The one-dimensional soft-Coulomb model of [H–H–He–H–H]³⁺

Three electrons on a continuous line repel by w(r) = 1/√(r² + 1), in atomic units. Fixed nuclei of charges 1, 1, 2, 1 and 1 at x = −5.25, −2.25, −0.75, 2.25 and 5.25 attract each with v(x) = −1/√((x + 5.25)² + 1) − 1/√((x + 2.25)² + 1) − 2/√((x + 0.75)² + 1) − 1/√((x − 2.25)² + 1) − 1/√((x − 5.25)² + 1). E is the lowest doublet. Nuclear repulsion is not included.

Bounds, including those on v, orbital energies and Onsager's cost, are rounded outwards (lower ones down, upper ones up). Gaps and the percentage recovered come from the printed numbers.

Cutting the line at ±11 with Neumann conditions can only lower E, and v ≥ −0.616 outside. With one, two or three electrons out there, their repulsion dropped and the rest bounded as below, the energy is at least −4.942 − 0.616 = −5.558, −2.823 − 2 × 0.616 = −4.055 or −3 × 0.616 = −1.848. So a lower bound for |x| < 11 holds on the whole line, up to −5.558.

At the nuclei, v(−5.25) = −1 − 1/√10 − 2/√21.25 − 1/√57.25 − 1/√111.25 = −1.977, v(−2.25) = −1/√10 − 1 − 2/√3.25 − 1/√21.25 − 1/√57.25 = −2.775, v(−0.75) = −1/√21.25 − 1/√3.25 − 2 − 1/√10 − 1/√37 = −3.252, v(2.25) = −1/√57.25 − 1/√21.25 − 2/√10 − 1 − 1/√10 = −2.298 and v(5.25) = −1/√111.25 − 1/√57.25 − 2/√37 − 1/√10 − 1 = −1.872. Inside the cuts, orbitals 1 to 5 have energies of at least −2.823, −2.210, −1.943, −1.706, −1.541. Dropping w gives E ≥ −2 × 2.823 − 2.210 = −7.856.

Onsager: w is positive definite, so the three electrons with countercharges 0.2, 0.7, 1.1, 0.6 and 0.2 at −5.25, −2.25, −0.75, 2.25 and 5.25 have energy ≥ 0, self-terms included. In place of their repulsion, v becomes −0.8/√((x + 5.25)² + 1) − 0.3/√((x + 2.25)² + 1) − 0.9/√((x + 0.75)² + 1) − 0.4/√((x − 2.25)² + 1) − 0.8/√((x − 5.25)² + 1), at a cost of ½(3 + 0.2² + 0.7² + 1.1² + 0.6² + 0.2²)w(0) + 0.77w(1.5) + 0.92w(3) + 0.64w(4.5) + 0.22w(6) + 0.26w(7.5) + 0.04w(10.5) ≤ 3.502. The new levels inside the cuts give E ≥ −2 × 1.241 − 1.016 − 3.502 = −7.000, recovering 58% of w's effect (about 1.48).

A preliminary trial state gives E ≤ −6.37. Bazley's inequality w ≥ P[P(w + c)⁻¹P]⁻¹P − c holds for any projection P and shift c > 0. If P keeps the orbital products with energy under the cutoff −6.37 + 3c, all others stay at or above −6.37, and a finite matrix gives the bound. Projected singly, the pairs in the orbitals (1,1,2), even or odd under exchange, would trade means for harmonic means:
pair | number | ⟨w⟩ | 1/⟨1/(w + 0.05)⟩ − 0.05
(1,1) even | 1 | 0.741 | 0.674
(1,2) odd | 1.5 | 0.535 − 0.092 ≈ 0.443 | 0.393
(1,2) even | 0.5 | 0.535 + 0.092 ≈ 0.627 | 0.527
First order is about −7.856 + 0.741 + 1.5 × 0.443 + 0.5 × 0.627 ≈ −6.137. The cutoff −6.22 keeps 25 doublets and gives −6.398. The best trial state's main configurations in the first eight orbitals have these uncertified weights.
orbitals | energy | in that matrix's lowest state | in the best trial state
(1,1,2) | −2 × 2.823 − 2.210 = −7.856 | 0.4658 | 0.4579
(1,1,3) | −2 × 2.823 − 1.943 = −7.589 | 0.2803 | 0.2750
(1,1,4) | −2 × 2.823 − 1.706 = −7.352 | 0.1746 | 0.1755
(1,2,3) | −2.823 − 2.210 − 1.943 = −6.976 | 0.0418 | 0.0445
(1,1,5) | −2 × 2.823 − 1.541 = −7.187 | 0.0246 | 0.0243
(1,3,4) | −2.823 − 1.943 − 1.706 = −6.472 | 0.0046 | 0.0063
(1,3,3) | −2.823 − 2 × 1.943 = −6.709 | 0.0021 | 0.0029
all others | – | 0.0062 | 0.0136

Rayleigh–Ritz with walls at ±11 gives upper bounds, and gaps are relative to w's effect, 1.48.
c | cutoff | Neumann states | lower | upper | gap | time
0.05 | −6.22 | 25 | −6.398 | −6.366 | 2.2% | 70 ms
0.3 | −5.47 | 66 | −6.3815 | −6.3733 | 0.55% | 0.13 s
0.7 | −4.27 | 237 | −6.3773 | −6.3752 | 0.14% | 0.24 s
1.5 | −1.87 | 1074 | −6.37607 | −6.37577 | 0.020% | 1.5 s
So −6.37607 ≤ E ≤ −6.37577. The trial state has ⟨Σw⟩ ≈ 1.23 and largest natural occupations 1.972, 0.997, 0.023, 0.006, with 0.05, 0.79, 1.22, 0.71 and 0.23 electrons nearest to x = −5.25, −2.25, −0.75, 2.25 and 5.25.

Moving the five nuclei gives:
spacings | nuclear repulsion | that plus E
2, 0.5, 2, 2 | 5.7629 | [−2.08642, −2.08595]
2.5, 1, 2.5, 2.5 | 4.5618 | [−2.4703, −2.4691]
3, 1.5, 3, 3 | 3.713037 | [−2.66304, −2.66273]
3.5, 2, 3.5, 3.5 | 3.1134 | [−2.7340, −2.7323]
4.5, 3, 4.5, 4.5 | 2.3441 | [−2.7382, −2.7369]
The total falls at each step outwards.